The double occupancy of H in germylene from energy bounds alone

Germylene, GeH₂, lies in the yz plane, with z pointing from Ge along the bisector of its two equal bonds. It has Ge–H = 1.60 Å and ∠HGeH = 91°. Ĥ is the Coulomb Hamiltonian of 6 electrons (28 more are frozen) in 6 orbitals: 8a₁² 4b₂² 9a₁² of Hartree–Fock (RHF) in cc-pVDZ, and the 3 virtual combinations closest to the STO-3G space. Its rounded integrals define a finite-basis problem, not the continuum one. Energies are in mEh, with totals counted from E(RHF) = −2076.444 Eh. The Fock levels are 8a₁ −673 (67% on Ge), 4b₂ −435 (62% on H), 9a₁ −337 (79% on Ge), 4b₁ 94 (100% on Ge), 5b₂ 347 (62% on Ge) and 10a₁ 446 (54% on Ge). Percentages are uncertified weights of orbitals on sets of like atoms and, below, of vectors in excitations i → a of the RHF determinant (only the largest are listed).

ψ is the lowest of 56 ¹A₁ states (in C₂v), and A is the double occupancy of H, n↑n↓ in its atomic 1s orbital, averaged over the 2 such atoms. Operators are projected on these states. Atomic orbitals are the valence STO-3G functions, projected on the active orbitals and Löwdin-orthogonalized. Enclose ⟨A⟩ in ψ from the concavity of the lowest energy of Ĥ + λA, using a sharp floor under the second level and these trial states, found anew at each λ in fixed orbitals: configuration interaction truncated by excitation rank. Bounds are rounded outwards. Widths are taken from the printed bounds; other table entries, intermediate steps and diagnostics use unrounded values.

As exceptions, the worked example's bounds on ⟨A⟩, its δ, each λ* and ratios quoted in the text come from the printed numbers. The Ritz bound U is rounded up, and Temple's L down.

The RHF value is 0.336. A's spectrum lies between A₋ = 0 and A₊ = 1. With ψ as a trial state, the lowest ¹A₁ level of Ĥ + λ(A − 0.34) obeys E₀(λ) ≤ E₀(0) + λ(⟨A⟩ − 0.34). So ⟨A⟩ is enclosed by a Ritz bound U ≥ E₀(0) and Temple's L = E − σ²/(β − E) ≤ E₀(±λ), where E and σ are a trial state's mean energy and spread. β is the second level (at λ = 0, 90% 9a₁² → 4b₁²) rounded down, and is proved by an untimed Cholesky factorization after lifting the lowest state. λ is in mEh.

CISDT (36 functions) has U = −39.43. At λ = 200, L = −56.020 − 56.377²/(256 + 56.020) ≈ −66.21, so ⟨A⟩ ≥ 0.34 + (−66.21 + 39.43)/200 ≈ 0.20. At λ = −200, L = −33.648 − 32.221²/(326 + 33.648) ≈ −36.54, so ⟨A⟩ ≤ 0.34 + (−39.43 + 36.54)/200 ≈ 0.33.
λ | E | σ | β | L | ⟨A⟩
−1000 | −146.00 | 27.2 | 317 | −147.61 | ≤ 0.45
−500 | −49.00 | 15.0 | 351 | −49.57 | ≤ 0.37
−200 | −33.65 | 32.2 | 326 | −36.54 | ≤ 0.33
−100 | −35.07 | 38.3 | 312 | −39.31 | ≤ 0.34
−50 | −36.90 | 41.4 | 304 | −41.93 | ≤ 0.39
0 | −39.43 | 44.4 | 296 | −45.33 | –
50 | −42.64 | 47.5 | 286 | −49.50 | ≥ 0.13
100 | −46.49 | 50.5 | 277 | −54.37 | ≥ 0.19
200 | −56.02 | 56.4 | 256 | −66.21 | ≥ 0.20
500 | −97.17 | 73.0 | 185 | −116.05 | ≥ 0.18
1000 | −196.46 | 96.0 | 46 | −234.51 | ≥ 0.14

Summed over excited states, the uncertified curvature −E₀″(0) is χ = 2×0.201²/581 (55% 4b₂ → 5b₂) + 2×0.0893²/712 (56% 8a₁ 9a₁ → 4b₁²) + 2×0.154²/784 (56% 8a₁ → 10a₁) + 2×0.0811²/1281 (52% 8a₁ 4b₂ → 5b₂ 10a₁) + … ≈ 0.000274. If the uncertainty δ = U − L(0) = 5.90 and χ stayed constant, ±λ would give a width of 2δ/λ + χλ, which is least, 0.11, at λ* = √(11.80/0.000274) ≈ 210. Of the actual 0.13, rounding aside, about 46% comes from curvature, 45% from the errors of L and the rest from the error of U. Upper bounds E cannot replace L: doing so at λ = ±10 would claim [0.2812, 0.2839], and miss the true 0.2796.

For each trial space, trying round λ in a range set by λ*, the excitation gap and A's spread, and with the width in units of 0.0568, the distance from RHF's 0.3364 to the uncertified true 0.2796:
trial | dimension | ms each | δ | λ* | best λ tried | lower | upper | width
RHF | 1 | <0.1 | 140 | 1000 | ±500 | A₋ | 0.6 | 11
CISD | 20 | 0.1 | 6.3 | 210 | ±200 | 0.19 | 0.34 | 2.6
CISDT | 36 | 0.2 | 5.9 | 210 | ±200 | 0.20 | 0.33 | 2.3
CISDTQ | 52 | 0.3 | 0.071 | 23 | ±20 | 0.273 | 0.286 | 0.23
CISDTQ5 | 55 | 0.2 | 0.064 | 22 | ±20 | 0.273 | 0.286 | 0.23

From CISDT to CISDTQ5, δ shrinks 92-fold and the width 10-fold. The RHF value, 0.3364, is first excluded by CISDT, and CISDTQ proves that correlation in this space lowers ⟨A⟩ by 0.050 to 0.064.

Varying ∠HGeH, with new orbitals, CISDTQ5 gives:
∠HGeH | RHF value | β − U | δ | λ | lower | upper
91° | 0.336 | 337 | 0.064 | ±20 | 0.273 | 0.286
120° | 0.324 | 278 | 0.086 | ±20 | 0.259 | 0.274
140° | 0.304 | 229 | 0.13 | ±20 | 0.234 | 0.253
160° | 0.262 | 167 | 0.21 | ±50 | 0.191 | 0.212